Three lower bounds compared for a linear rotor in an axial field

(a) A linear rotor has H = L² + V with V = −(1/4) cos²θ − (1/4) cos³θ, in units of its rotational constant. E₀ is its lowest energy. Bound E₀ by a solvable potential, by a factorization and by Temple's inequality.
(b) As in (a), with V = −(1/4) cos²θ − (1/2) cos³θ.

Bounds are rounded outwards (lower ones down, upper ones up), and energy variances are rounded up. Gaps, percentages and ratios of misses come from the rounded numbers as printed.

(a) The ground state has no node, so work among functions of θ alone. Here ∇²ψ = ψ″ + ψ′ cot θ, with weight sin θ. With c = cos θ ∈ [−1, 1], V = −c³/4 − c²/4.

Without V, level n is n(n + 1). Since
  V + 1/2 = −c³/4 − c²/4 + 1/2 = (1 − c)[(1/4)(c + 1)² + 1/4] ≥ 0
min–max gives E₀ ≥ −1/2.

For real W(θ), integrating ‖ψ′ + Wψ‖² by parts gives H = A†A + U, with A = d/dθ + W and U = V + div W − W², where div W = W′ + W cot θ. As A†A ≥ 0, E₀ ≥ inf U, and a number lies under U if the difference can be written with no negative term. With W = (bc + a) sin θ, U = b²c⁴ + (2ab − 1/4)c³ + (a² − b² + 3b − 1/4)c² + (2a − 2ab)c − a² − b, and inf U is largest near a = 0.0678 and b = 0.112. For W = (c/8 + 1/16) sin θ,
  div W = 3c²/8 + c/8 − 1/8 and W² = −c⁴/64 − c³/64 + 3c²/256 + c/64 + 1/256
  U = c⁴/64 − 15c³/64 + 29c²/256 + 7c/64 − 33/256
  U + 3/20 = (c + 1/4)²[(1 − c)(29/128 − c/64) + 3/1024] + (1/256)(c + 5/4)² + 53/81920 ≥ 0
so E₀ ≥ −3/20 = −0.15.

Let E₁ be the next level in this sector. Without V, level n is n(n + 1). Since
  V + 1/2 = −c³/4 − c²/4 + 1/2 = (1 − c)[(1/4)(c + 1)² + 1/4] ≥ 0
min–max gives E₁ ≥ 2 − 1/2 = 3/2. If E₁ ≥ ρ, then (H − E₀)(H − ρ) ≥ 0, so a state of mean energy η < ρ and variance σ² gives Temple's bounds η − σ²/(ρ − η) ≤ E₀ ≤ η.

For ψ = 1 + c/10, Hψ = −c⁴/40 − 11c³/40 − c²/4 + c/5. Averaging over the normalized measure, ⟨cⁿ⁺²⟩/⟨cⁿ⟩ = (n + 1)/(n + 3) and odd moments vanish, so ⟨c²⟩ = 1/3, ⟨c⁴⟩ = 1/5, ⟨c⁶⟩ = 1/7 and ⟨c⁸⟩ = 1/9. Then
  ‖ψ‖² = ⟨c²/100 + c/5 + 1⟩ = 1/300 + 1 = 301/300
  (ψ, Hψ) = ⟨−c⁵/400 − 21c⁴/400 − 3c³/10 − 23c²/100 + c/5⟩ = −21/2000 − 23/300 = −523/6000
  ‖Hψ‖² = ⟨c⁸/1600 + 11c⁷/800 + 141c⁶/1600 + 51c⁵/400 − 19c⁴/400 − c³/10 + c²/25⟩ = 1/14400 + 141/11200 − 19/2000 + 1/75 = 1039/63000
so η = (−523/6000)/(301/300) = −523/6020 and σ² = (1039/63000)/(301/300) − (523/6020)² < 0.00889. Thus E₀ ≥ −523/6020 − 0.00889/(3/2 + 523/6020) > −0.0925.

So −0.0925 ≤ E₀ ≤ −0.0868, a gap of 1.4% of the zero-point energy (0.412). Numerically (uncertified) E₀ ≈ −0.08841. On the same scale the lower bounds −0.5000, −0.1500 and −0.0925 miss it by 100%, 15% and 0.99%, and the upper by 0.39%. Here Temple's inequality comes 0.06159/0.00409 ≈ 15 times closer than the factorization.

(b) With c = cos θ ∈ [−1, 1], V = −c³/2 − c²/4.

Without V, level n is n(n + 1). Since
  V + 3/4 = −c³/2 − c²/4 + 3/4 = (1 − c)[(1/2)(c + 3/4)² + 15/32] ≥ 0
min–max gives E₀ ≥ −3/4.

With W = (bc + a) sin θ, U = b²c⁴ + (2ab − 1/2)c³ + (a² − b² + 3b − 1/4)c² + (2a − 2ab)c − a² − b, and inf U is largest near a = 0.127 and b = 0.148. For W = (3c/20 + 3/20) sin θ,
  div W = 9c²/20 + 3c/10 − 3/20 and W² = −9c⁴/400 − 9c³/200 + 9c/200 + 9/400
  U = 9c⁴/400 − 91c³/200 + c²/5 + 51c/200 − 69/400
  U + 151/675 = (c + 1/3)²[(1 − c)(179/400 − 9c/400) + 1/75] + c²/20 ≥ 0
so E₀ ≥ −151/675 > −0.2238.

Without V, level n is n(n + 1). Since
  V + 3/4 = −c³/2 − c²/4 + 3/4 = (1 − c)[(1/2)(c + 3/4)² + 15/32] ≥ 0
min–max gives E₁ ≥ 2 − 3/4 = 5/4.

For ψ = 1 + 3c/16 + c²/16, Hψ = −c⁵/32 − 7c⁴/64 − 35c³/64 + c²/8 + 3c/8 − 1/8. Averaging over the normalized measure, ⟨cⁿ⁺²⟩/⟨cⁿ⟩ = (n + 1)/(n + 3) and odd moments vanish, so ⟨c²⟩ = 1/3, ⟨c⁴⟩ = 1/5, ⟨c⁶⟩ = 1/7, ⟨c⁸⟩ = 1/9 and ⟨c¹⁰⟩ = 1/11. Then
  ‖ψ‖² = ⟨c⁴/256 + 3c³/128 + 41c²/256 + 3c/8 + 1⟩ = 1/1280 + 41/768 + 1 = 253/240
  (ψ, Hψ) = ⟨−c⁷/512 − 13c⁶/1024 − 11c⁵/128 − 209c⁴/1024 − c³/2 + 3c²/16 + 45c/128 − 1/8⟩ = −13/7168 − 209/5120 + 1/16 − 1/8 = −471/4480
  ‖Hψ‖² = ⟨c¹⁰/1024 + 7c⁹/1024 + 189c⁸/4096 + 229c⁷/2048 + 1017c⁶/4096 − 27c⁵/128 − 47c⁴/128 + 59c³/256 + 7c²/64 − 3c/32 + 1/64⟩ = 1/11264 + 21/4096 + 1017/28672 − 47/640 + 7/192 + 1/64 = 1429/73920
so η = (−471/4480)/(253/240) = −1413/14168 and σ² = (1429/73920)/(253/240) − (1413/14168)² < 0.0084. Thus E₀ ≥ −1413/14168 − 0.0084/(5/4 + 1413/14168) > −0.1060.

So −0.1060 ≤ E₀ ≤ −0.0997, a gap of 0.97% of the zero-point energy (0.649). Numerically (uncertified) E₀ ≈ −0.10081. On the same scale the lower bounds −0.7500, −0.2238 and −0.1060 miss it by 100%, 19% and 0.80%, and the upper by 0.17%. Here Temple's inequality comes 0.12299/0.00519 ≈ 24 times closer than the factorization.